NeH⁹⁺ at a bond length of 0.07: a two-sided bound from Temple's inequality, with a James–Coolidge function

Electrons 1 and 2 move around two fixed nuclei on the z axis: A, of charge 10, at z = −0.035, and B, of charge 1, at z = 0.035. Electron 1's distances from them are a₁ and b₁, electron 2's are a₂ and b₂, u is the distance between the electrons, and ∇ acts on the coordinates of both. E is the ground-state energy. In atomic units, without the constant Coulomb energy between A and B,
  H = −∇²/2 + V, with V = −10/a₁ − 10/a₂ − 1/b₁ − 1/b₂ + 1/u.
The task is to bound E from both sides, without a basis set. Proved bounds are rounded outwards at each step, starting from unrounded values, and the window comes from the printed bounds.

Use the prolate spheroidal coordinates λ₁ = (a₁ + b₁)/0.07 and μ₁ = (a₁ − b₁)/0.07, let p₁ = λ₁² − μ₁², and likewise for electron 2, so that V = 1/u − 2200λ₁/(7p₁) − 2200λ₂/(7p₂) + 1800μ₁/(7p₁) + 1800μ₂/(7p₂). The ground state is unique and positive, so it is a function of λ₁, μ₁, λ₂, μ₂ and u that is symmetric in 1 and 2. With Δ = ∇²,
  |∇λ₁|² = 40000(λ₁² − 1)/(49p₁), |∇μ₁|² = 40000(1 − μ₁²)/(49p₁), |∇u|² = 2, Δλ₁ = 80000λ₁/(49p₁), Δμ₁ = −80000μ₁/(49p₁), Δu = 4/u,
  ∇λ₁·∇u = (λ₁(p₁ − λ₂² − μ₂² + 40000u²/49) + 2λ₂μ₁μ₂)/(2up₁),
  ∇μ₁·∇u = −(μ₁(−p₁ − λ₂² − μ₂² + 40000u²/49) + 2λ₁λ₂μ₂)/(2up₁),
and likewise with 1 and 2 exchanged. The other products of gradients are 0.

Let E₁ be the next level among states of this form. On these states (H − E)(H − E₁) ≥ 0, as no level lies between. For a trial state with mean ⟨H⟩ < E₁ and variance σ² = ⟨H²⟩ − ⟨H⟩², that gives
  ⟨H⟩ − σ²/(E₁ − ⟨H⟩) ≤ E ≤ ⟨H⟩ (Temple's inequality).
E₁ may be replaced by a proved lower bound that is still above ⟨H⟩, but not by a variational estimate, which is too high. So first bound E₁ from below.

Leaving out the repulsion can only lower each level, and leaves sums of two orbital energies. The two orbitals have opposite angular momenta about the axis, and a larger angular momentum costs more. The lowest such state of this form is 1σ², and every other is at least as high as 1σ2σ or 1π².

To bound the orbital energies from below, let T = (k² − ∇²)/2 for one electron, and let −U be its attraction to the nuclei. By the Birman–Schwinger principle, it has as many levels below −k²/2 as kT⁻¹U has eigenvalues above k. For one nucleus of charge Z, that operator's eigenvalues are Z/n, and its eigenfunctions are the Sturmians of shell n, which are hydrogen-like orbitals that all have the exponent k. Keep the shells n ≤ N on each nucleus, and raise its other eigenvalues to Z/(N + 1). The result is the constant 11/(N + 1) plus an operator of finite rank, whose eigenvalues come from the Sturmians' overlaps, such as (1 + kR) exp(−kR) for two 1s Sturmians a distance R apart. Solving for k, separately for each parity in x and y, gives these lower bounds:
  orbital | N = 1 | N = 2 | N = 3
  1σ | −58.87 | −58.76 | −58.65
  2σ | −15.42 | −15.24 | −15.23
  1π | −15.14 | −15.09 | −15.09
Those for N = 3 were verified in interval arithmetic. They give −73.88 for 1σ2σ and −30.18 for 1π², which proves E₁ ≥ −73.88.

Now take ψ = P exp(−S), with P a polynomial and S = α(λ₁ + λ₂) + β(μ₁ + μ₂). Then
  Hψ = (WP + ∇S·∇P − ΔP/2) exp(−S), with W = V + ΔS/2 − |∇S|²/2.
If every term of P has a factor 1 + u/2 or u², the pole 1/u cancels. The variance is the mean square of Hψ/ψ − ⟨H⟩, the deviation of the local energy. The tables of regions show where that is large, but do not steer the search. Each round screens the unused terms in a fixed list of 46, with rough integrals and exponents. It shortlists the three that look best and, at random, up to three that look poorer, optimizes these more accurately, and keeps whichever gives the least σ². From round 4 on, it also keeps the runner-up, not counting near-ties, if that cuts σ² by a further 12% or so. For each state that is kept, P is optimized again after S is rounded. These rounds are only computed, and the last state is then treated rigorously.

Start with S = 0.375(λ₁ + λ₂) + 0.32(μ₁ + μ₂) and P = 1 + u/2.
Then ⟨H⟩ ≈ −110.62 and σ² ≈ 9.3. Temple's correction is about 9.3/37 ≈ 0.25.

Round 1. Of five regions, which may overlap, these have the largest shares of the variance:
  region | probability | share of σ² | mean deviation there
  u < 0.1 | 12% | 27% | −2.0
  an electron within 0.05 of a nucleus | 23% | 53% | within ±0.05
  μ₁μ₂ > 0.4 | 14% | 26% | −2.6
With the parameters that minimize σ² for each shortlisted term:
  term | its coefficient | ⟨H⟩ | σ²
  (1 + u/2)(μ₁² + μ₂²) | 0.0064 | −110.62 | 5.82
  (1 + u/2)(λ₁μ₂² + λ₂μ₁²) | 0.0011 | −110.62 | 6.65
  u² | −0.49 | −110.63 | 6.24
  u²(μ₁ + μ₂) | 0.068 | −110.62 | 9.02
  u⁴ | −0.70 | −110.62 | 8.85
Keep (1 + u/2)(μ₁² + μ₂²). Rounded, S = 0.373(λ₁ + λ₂) + 0.317(μ₁ + μ₂) and P = (1 + u/2)(1 + 0.006(μ₁² + μ₂²)).
Then ⟨H⟩ ≈ −110.62 and σ² ≈ 5.9. Temple's correction is about 5.9/37 ≈ 0.16.

Round 2. Of five regions, which may overlap, these have the largest shares of the variance:
  region | probability | share of σ² | mean deviation there
  u < 0.1 | 12% | 27% | −2.7
  an electron within 0.05 of a nucleus | 22% | 28% | −0.5
  μ₁μ₂ > 0.4 | 14% | 21% | −1.9
With the parameters that minimize σ² for each shortlisted term:
  term | its coefficient | ⟨H⟩ | σ²
  (1 + u/2)(λ₁²λ₂ + λ₁λ₂²) | no gain (meaning under about 1%)
  u² | −0.57 | −110.64 | 1.72
  u³ | −0.77 | −110.63 | 4.02
  u²(μ₁ + μ₂) | 0.057 | −110.62 | 5.62
  u²(λ₁ + λ₂) | −0.027 | −110.63 | 4.11
Keep u². Rounded, S = 0.371(λ₁ + λ₂) + 0.316(μ₁ + μ₂) and P = (1 + u/2)(1 + 0.007(μ₁² + μ₂²)) − 0.6u².
Then ⟨H⟩ ≈ −110.64 and σ² ≈ 1.7. Temple's correction is about 1.7/37 ≈ 0.046.

Round 3. Of five regions, which may overlap, these have the largest shares of the variance:
  region | probability | share of σ² | mean deviation there
  u < 0.1 | 13% | 20% | −0.6
  an electron within 0.05 of a nucleus | 23% | 37% | −0.2
  an electron over 0.3 from both nuclei | 8% | 24% | −1.8
With the parameters that minimize σ² for each shortlisted term:
  term | its coefficient | ⟨H⟩ | σ²
  (1 + u/2)(λ₁²μ₁ + λ₂²μ₂) | no gain
  (1 + u/2)(λ₁³ + λ₂³) | 0.000034 | −110.65 | 1.28
  u³(μ₁² + μ₂²) | no gain
  u³ | 0.77 | −110.64 | 1.19
  u²(λ₁ + λ₂) | 0.022 | −110.64 | 1.33
Keep u³. Rounded, S = 0.371(λ₁ + λ₂) + 0.316(μ₁ + μ₂) and P = (1 + u/2)(1 + 0.007(μ₁² + μ₂²)) − 0.9u² + 0.8u³.
Then ⟨H⟩ ≈ −110.64 and σ² ≈ 1.2. Temple's correction is about 1.2/37 ≈ 0.032.

Round 4. Of five regions, which may overlap, these have the largest shares of the variance:
  region | probability | share of σ² | mean deviation there
  an electron within 0.05 of a nucleus | 23% | 49% | −0.2
  an electron over 0.3 from both nuclei | 8% | 19% | −1.2
  μ₁μ₂ > 0.4 | 14% | 19% | within ±0.05
With the parameters that minimize σ² for each shortlisted term:
  term | its coefficient | ⟨H⟩ | σ²
  u²(λ₁μ₂ + λ₂μ₁) | no gain
  (1 + u/2)(λ₁μ₁μ₂ + λ₂μ₁μ₂) | 0.00020 | −110.644 | 1.17
  (1 + u/2)(λ₁² + λ₂²) | 0.00034 | −110.647 | 0.996
  (1 + u/2)(λ₁λ₂μ₁ + λ₁λ₂μ₂) | no gain
  λ₁λ₂(1 + u/2) | −0.00044 | −110.646 | 1.02
One more, within 2% of the best, is left out of the table.
The table's best two together give σ² ≈ 0.826.
Keep (1 + u/2)(λ₁² + λ₂²) and λ₁λ₂(1 + u/2). Rounded, S = 0.37(λ₁ + λ₂) + 0.316(μ₁ + μ₂) and P = (1 + u/2)(1 + 0.007(μ₁² + μ₂²) + 0.00035(λ₁² + λ₂²) − 0.0004λ₁λ₂) − u² + 0.8u³.
Then ⟨H⟩ ≈ −110.648 and σ² ≈ 0.85. Temple's correction is about 0.85/37 ≈ 0.023.

Round 5. Of five regions, which may overlap, these have the largest shares of the variance:
  region | probability | share of σ² | mean deviation there
  u < 0.1 | 12% | 25% | −0.1
  an electron within 0.05 of a nucleus | 23% | 47% | −0.2
  μ₁μ₂ > 0.4 | 14% | 23% | 0.2
With the parameters that minimize σ² for each shortlisted term:
  term | its coefficient | ⟨H⟩ | σ²
  u⁴ | −1.2 | −110.649 | 0.726
  u²(λ₁ + λ₂) | 0.018 | −110.649 | 0.780
  (1 + u/2)(λ₁μ₁ + λ₂μ₂) | 0.0012 | −110.650 | 0.758
  (1 + u/2)(λ₁λ₂μ₁ + λ₁λ₂μ₂) | no gain
Keep u⁴. Rounded, S = 0.37(λ₁ + λ₂) + 0.316(μ₁ + μ₂) and P = (1 + u/2)(1 + 0.007(μ₁² + μ₂²) + 0.00035(λ₁² + λ₂²) − 0.0004λ₁λ₂) − 1.2u² + 1.8u³ − 1.2u⁴.
Then ⟨H⟩ ≈ −110.648 and σ² ≈ 0.75. Temple's correction is about 0.75/37 ≈ 0.020.

Round 6. With the parameters that minimize σ² for each shortlisted term:
  term | its coefficient | ⟨H⟩ | σ²
  u³(μ₁²μ₂ + μ₁μ₂²) | no gain
  u²(λ₁ + λ₂) | 0.029 | −110.649 | 0.636
  λ₁λ₂u² | 0.0021 | −110.649 | 0.658
  (1 + u/2)(λ₁μ₁ + λ₂μ₂) | 0.0013 | −110.650 | 0.655
Keep u²(λ₁ + λ₂). Rounded, S = 0.368(λ₁ + λ₂) + 0.316(μ₁ + μ₂) and P = (1 + u/2)(1 + 0.007(μ₁² + μ₂²) + 0.0002(λ₁² + λ₂²) − 0.00084λ₁λ₂) − 1.3u² + 1.5u³ − 1.5u⁴ + 0.03u²(λ₁ + λ₂).
Then ⟨H⟩ ≈ −110.649 and σ² ≈ 0.65. Temple's correction is about 0.65/37 ≈ 0.018.

Round 7. Of five regions, which may overlap, these have the largest shares of the variance:
  region | probability | share of σ² | mean deviation there
  u < 0.1 | 12% | 27% | within ±0.05
  an electron within 0.05 of a nucleus | 23% | 54% | −0.2
  μ₁μ₂ > 0.4 | 14% | 22% | 0.2
With the parameters that minimize σ² for each shortlisted term:
  term | its coefficient | ⟨H⟩ | σ²
  u³(μ₁³ + μ₂³) | 0.021 | −110.649 | 0.623
  (1 + u/2)(μ₁³ + μ₂³) | 0.00067 | −110.649 | 0.599
  u²(λ₁² + λ₂²) | −0.0018 | −110.649 | 0.584
  μ₁μ₂(1 + u/2) | no gain
  (1 + u/2)(λ₁μ₁ + λ₂μ₂) | 0.0013 | −110.650 | 0.568
Keep (1 + u/2)(λ₁μ₁ + λ₂μ₂). Rounded, S = 0.368(λ₁ + λ₂) + 0.317(μ₁ + μ₂) and P = (1 + u/2)(1 + 0.007(μ₁² + μ₂²) + 0.0002(λ₁² + λ₂²) − 0.0008λ₁λ₂ + 0.0014(λ₁μ₁ + λ₂μ₂)) − 1.3u² + 1.5u³ − 1.4u⁴ + 0.028u²(λ₁ + λ₂).
Then ⟨H⟩ ≈ −110.650 and σ² ≈ 0.59. Temple's correction is about 0.59/37 ≈ 0.016.

Round 8. With the parameters that minimize σ² for each shortlisted term:
  term | its coefficient | ⟨H⟩ | σ²
  (1 + u/2)(λ₁λ₂μ₁ + λ₁λ₂μ₂) | −0.00015 | −110.650 | 0.529
  (1 + u/2)(μ₁³ + μ₂³) | 0.00073 | −110.650 | 0.514
  (1 + u/2)(λ₁μ₂² + λ₂μ₁²) | −0.00014 | −110.650 | 0.555
One more, within 2% of the best, is left out of the table.
Keep (1 + u/2)(μ₁³ + μ₂³). Rounded, S = 0.368(λ₁ + λ₂) + 0.317(μ₁ + μ₂) and P = (1 + u/2)(1 + 0.008(μ₁² + μ₂²) + 0.0002(λ₁² + λ₂²) − 0.0008λ₁λ₂ + 0.0013(λ₁μ₁ + λ₂μ₂) + 0.0007(μ₁³ + μ₂³)) − 1.3u² + 1.5u³ − 1.4u⁴ + 0.029u²(λ₁ + λ₂).
Then ⟨H⟩ ≈ −110.650 and σ² ≈ 0.53. Temple's correction is about 0.53/37 ≈ 0.014.

Round 9. Of five regions, which may overlap, these have the largest shares of the variance:
  region | probability | share of σ² | mean deviation there
  u < 0.1 | 12% | 24% | within ±0.05
  an electron within 0.05 of a nucleus | 23% | 51% | −0.1
  μ₁μ₂ > 0.4 | 14% | 26% | 0.1
With the parameters that minimize σ² for each shortlisted term:
  term | its coefficient | ⟨H⟩ | σ²
  u²(λ₁μ₁μ₂ + λ₂μ₁μ₂) | no gain
  (1 + u/2)(λ₁λ₂μ₁ + λ₁λ₂μ₂) | −0.00014 | −110.650 | 0.476
  u²(λ₁²μ₂ + λ₂²μ₁) | no gain
  u²(μ₁² + μ₂²) | −0.013 | −110.650 | 0.494
  u²(λ₁² + λ₂²) | −0.0018 | −110.650 | 0.466
  u²(μ₁²μ₂ + μ₁μ₂²) | no gain
Keep u²(λ₁² + λ₂²). Rounded, S = 0.368(λ₁ + λ₂) + 0.317(μ₁ + μ₂) and P = (1 + u/2)(1 + 0.008(μ₁² + μ₂²) + 0.00027(λ₁² + λ₂²) − 0.0009λ₁λ₂ + 0.0013(λ₁μ₁ + λ₂μ₂) + 0.0007(μ₁³ + μ₂³)) − 1.34u² + 1.2u³ − 0.83u⁴ + 0.047u²(λ₁ + λ₂) − 0.0018u²(λ₁² + λ₂²).
Then ⟨H⟩ ≈ −110.650 and σ² ≈ 0.48. Temple's correction is about 0.48/37 ≈ 0.013.

Round 10. With the parameters that minimize σ² for each shortlisted term:
  term | its coefficient | ⟨H⟩ | σ²
  u²(μ₁² + μ₂²) | −0.012 | −110.650 | 0.447
  u²(λ₁μ₁² + λ₂μ₂²) | no gain
  (1 + u/2)(λ₁³ + λ₂³) | 0.000037 | −110.651 | 0.411
  (1 + u/2)(λ₁λ₂μ₁ + λ₁λ₂μ₂) | −0.00015 | −110.651 | 0.424
  u²(μ₁ + μ₂) | no gain
  u³(μ₁ + μ₂) | no gain
Keep (1 + u/2)(λ₁³ + λ₂³). Rounded, S = 0.368(λ₁ + λ₂) + 0.317(μ₁ + μ₂) and P = (1 + u/2)(1 + 0.0076(μ₁² + μ₂²) − 0.000006(λ₁² + λ₂²) − 0.0008λ₁λ₂ + 0.001(λ₁μ₁ + λ₂μ₂) + 0.0007(μ₁³ + μ₂³) + 0.000033(λ₁³ + λ₂³)) − 1.3u² + 1.1u³ − 0.4u⁴ + 0.05u²(λ₁ + λ₂) − 0.0033u²(λ₁² + λ₂²).
Then ⟨H⟩ ≈ −110.650 and σ² ≈ 0.42. Temple's correction is about 0.42/37 ≈ 0.011.

Round 11. Of five regions, which may overlap, these have the largest shares of the variance:
  region | probability | share of σ² | mean deviation there
  u < 0.1 | 12% | 31% | within ±0.05
  an electron within 0.05 of a nucleus | 23% | 54% | −0.1
  μ₁μ₂ > 0.4 | 14% | 24% | 0.1
With the parameters that minimize σ² for each shortlisted term:
  term | its coefficient | ⟨H⟩ | σ²
  (1 + u/2)(λ₁λ₂μ₁ + λ₁λ₂μ₂) | −0.00015 | −110.651 | 0.370
  u³(λ₁μ₁ + λ₂μ₂) | no gain
  u²(μ₁² + μ₂²) | −0.012 | −110.651 | 0.393
  u³(μ₁² + μ₂²) | −0.021 | −110.651 | 0.401
Keep (1 + u/2)(λ₁λ₂μ₁ + λ₁λ₂μ₂). Rounded, S = 0.367(λ₁ + λ₂) + 0.317(μ₁ + μ₂) and P = (1 + u/2)(1 + 0.0077(μ₁² + μ₂²) − 0.0001(λ₁² + λ₂²) − 0.001λ₁λ₂ + 0.002(λ₁μ₁ + λ₂μ₂) + 0.0007(μ₁³ + μ₂³) + 0.00004(λ₁³ + λ₂³) − 0.00015(λ₁λ₂μ₁ + λ₁λ₂μ₂)) − 1.3u² + u³ − 0.3u⁴ + 0.057u²(λ₁ + λ₂) − 0.0036u²(λ₁² + λ₂²).
Then ⟨H⟩ ≈ −110.651 and σ² ≈ 0.38. Temple's correction is about 0.38/37 ≈ 0.010.

Round 12. With the parameters that minimize σ² for each shortlisted term:
  term | its coefficient | ⟨H⟩ | σ²
  u²(λ₁μ₂² + λ₂μ₁²) | −0.00098 | −110.651 | 0.354
  λ₁λ₂u² | no gain
  u²(μ₁² + μ₂²) | −0.014 | −110.651 | 0.344
  μ₁μ₂(1 + u/2) | no gain
  u²(λ₁λ₂μ₁ + λ₁λ₂μ₂) | 0.00031 | −110.651 | 0.366
One more, within 2% of the best, is left out of the table.
Keep u²(μ₁² + μ₂²). Rounded, S = 0.367(λ₁ + λ₂) + 0.317(μ₁ + μ₂) and P = (1 + u/2)(1 + 0.008(μ₁² + μ₂²) − 0.00009(λ₁² + λ₂²) − 0.001λ₁λ₂ + 0.002(λ₁μ₁ + λ₂μ₂) + 0.0007(μ₁³ + μ₂³) + 0.000037(λ₁³ + λ₂³) − 0.0002(λ₁λ₂μ₁ + λ₁λ₂μ₂)) − 1.3u² + 1.1u³ − 0.4u⁴ + 0.055u²(λ₁ + λ₂) − 0.0035u²(λ₁² + λ₂²) − 0.014u²(μ₁² + μ₂²).
Then σ² ≈ 0.36.
In one more round, the best shortlisted term cuts σ² by less than 4%, so stop here.

For the last state kept, Neumann's expansion of 1/u reduces the integrals to one dimension, where they were enclosed in interval arithmetic. One term of (Hψ)² has a factor 1/u², which that expansion can't treat. It is the square of a vector's component along the line between the electrons, and where they are close it was bounded by the whole vector's square, which adds a little to the variance. The result is ⟨H⟩ ≈ −110.650469 and σ² ≤ 0.365. Temple's correction is at most 0.365/36.7 ≤ 0.00995, which proves −110.66042 ≤ E ≤ −110.65046, a window of 0.010.